Bounds on the charge gap of a C₁₀H₁₀ non-Kekulé diradical with one square in the Hubbard model

The molecule is C₁₀H₁₀, with the SMILES [CH2]C(=C)C(=C)C1=C([CH2])C=C1. Its 10 carbons, numbered in that order, have one π orbital each, and the 10 bonds are 1–2–3, 4–5, 6–7–8, 9–10, 2–4, 4–6, 6–10 and 7–9. The Hamiltonian is H = −t Σ hᵢⱼ + U Σ nᵢ↑nᵢ↓, where hᵢⱼ = Σσ (c†ᵢσ cⱼσ + h.c.) hops along a bond. Here t = 1 and U = 3, so energies are in units of t.

E(N) is the lowest energy of this finite lattice model with N π electrons and any spin. We bound Δ = E(11) + E(9) − 2E(10), the model's ionization energy less its electron affinity.

Bounds are rounded outwards (lower ones down, upper ones up). Differences and percentages come from the printed numbers.

The Hückel levels are ±2.3567, ±1.7913, ±0.9128, ±0.6357 and 0 (twice), so 10 free electrons leave an open shell, with two in the two orbitals at 0. The graph is bipartite, so particle–hole symmetry gives E(11) = E(9) + 3.

energy | N = 9 | N = 10 | N = 11 | second difference
free electrons | −11.3930 | −11.3930 | −11.3930 | 0.0000
least interaction energy | 0 | 0 | 3 | 3
best determinant found (upper bounds) | −6.279 | −5.558 | −3.279 | 1.558
Lanczos vector (upper bounds) | −7.203 | −6.340 | −4.203 | 1.274

The Lanczos vectors have spins 1/2, 0 and 1/2. To prove Δ > 0, lower bounds on E(9) and E(11) must add up to more than 2×(−6.340) = −12.680. For each N we minimize ⟨H⟩ over moments for which ⟨A†B⟩ is a positive semidefinite matrix and ⟨A†(Σnᵢ − N)⟩ = 0, averaging over the symmetry (1↔3), and verify the dual solution in interval arithmetic. For N = 9 and 11 every multiplet has a member with total Sᶻ = ½, so that is fixed too. Rung 0 draws A and B from 1, cᵢσ, nᵢ, nᵢ↑nᵢ↓, cᵢ↑cᵢ↓ and the spins Sᵢ, and each later rung adds a family, all together with adjoints, spin-rotated images and i ↔ j.

rung | added | most moments | seconds | E(9) ≥ | E(10) ≥ | E(11) ≥ | Δ ≥ | Δ ≤
0 | – | 505 | 0.6 | −11.393 | −11.393 | −8.393 | −7.106 | 11.380
1 | nᵢ↓cᵢ↑ on the 10 atoms | 725 | 0.8 | −8.167 | −7.160 | −5.167 | −0.654 | 2.914
2 | Sᶻᵢcⱼ↑ + S⁻ᵢcⱼ↓ on the 10 bonds | 1544 | 5.1 | −7.652 | −6.658 | −4.652 | 0.376 | 1.910
3 | Sᶻᵢcₖ↑ + S⁻ᵢcₖ↓ on the 12 pairs i, k two bonds apart | 3192 | 31 | −7.454 | −6.473 | −4.454 | 0.772 | 1.540
4 | c†ᵢσ cⱼσ′ and cᵢσ cⱼσ′ on the 10 bonds | 4125 | 69 | −7.446 | −6.472 | −4.446 | 0.788 | 1.538

Rung 2 is the first to prove Δ > 0. By the last, 10 electrons are favoured over both 9 and 11 for every chemical potential between −6.340 + 7.446 = 1.106 and −4.446 + 6.340 = 1.894. Rung 3 shows that the determinants' 1.558 is too high. The last brackets on the three energies are 0.243, 0.132 and 0.243 wide, which makes that on Δ 0.750 wide, or 59% of the trial states' |Δ|.

Rung 2 gives these bounds when it is told less about the sector.

rung 2 with | E(9) ≥ | E(10) ≥ | E(11) ≥ | Δ ≥ | Δ ≤
no condition on Sᶻ | −7.692 | −6.658 | −4.692 | 0.296 | 1.910
only ⟨Σnᵢ⟩ = N | −7.692 | −6.658 | −4.692 | 0.296 | 1.910

These are some of the last rung's uncertified moments, with the symmetry-averaged trial states' in brackets.

moment | N = 9 | N = 10 | N = 11
⟨n₁⟩ | 0.908 (0.979) | 1.000 (1.000) | 1.092 (1.021)
⟨n₂⟩ | 0.912 (0.979) | 1.000 (1.000) | 1.088 (1.021)
⟨n₄⟩ | 0.884 (0.863) | 1.000 (1.000) | 1.116 (1.137)
⟨n₅⟩ | 0.891 (0.814) | 1.000 (1.000) | 1.109 (1.186)
⟨n₆⟩ | 0.842 (0.715) | 1.000 (1.000) | 1.158 (1.285)
⟨n₇⟩ | 0.942 (0.976) | 1.000 (1.000) | 1.058 (1.024)
⟨n₈⟩ | 0.940 (0.983) | 1.000 (1.000) | 1.060 (1.017)
Σ⟨nᵢ↑nᵢ↓⟩ | 0.800 (0.915) | 1.117 (1.145) | 1.800 (1.915)

For other values of U rung 2 gives:

U | E(9) | E(10) | E(11) | Δ ≥ | trial Δ | Δ ≤
1 | [−9.742, −9.635] | [−9.422, −9.316] | [−8.742, −8.635] | 0.148 | 0.362 | 0.574
2 | [−8.538, −8.257] | [−7.867, −7.647] | [−6.538, −6.257] | 0.218 | 0.780 | 1.220
4 | [−6.981, −6.403] | [−5.720, −5.335] | [−2.981, −2.403] | 0.708 | 1.864 | 2.634
8 | [−5.452, −4.659] | [−3.531, −3.119] | [2.548, 3.341] | 3.334 | 4.920 | 5.744
16 | [−4.359, −3.505] | [−1.919, −1.646] | [11.641, 12.495] | 10.574 | 12.282 | 12.828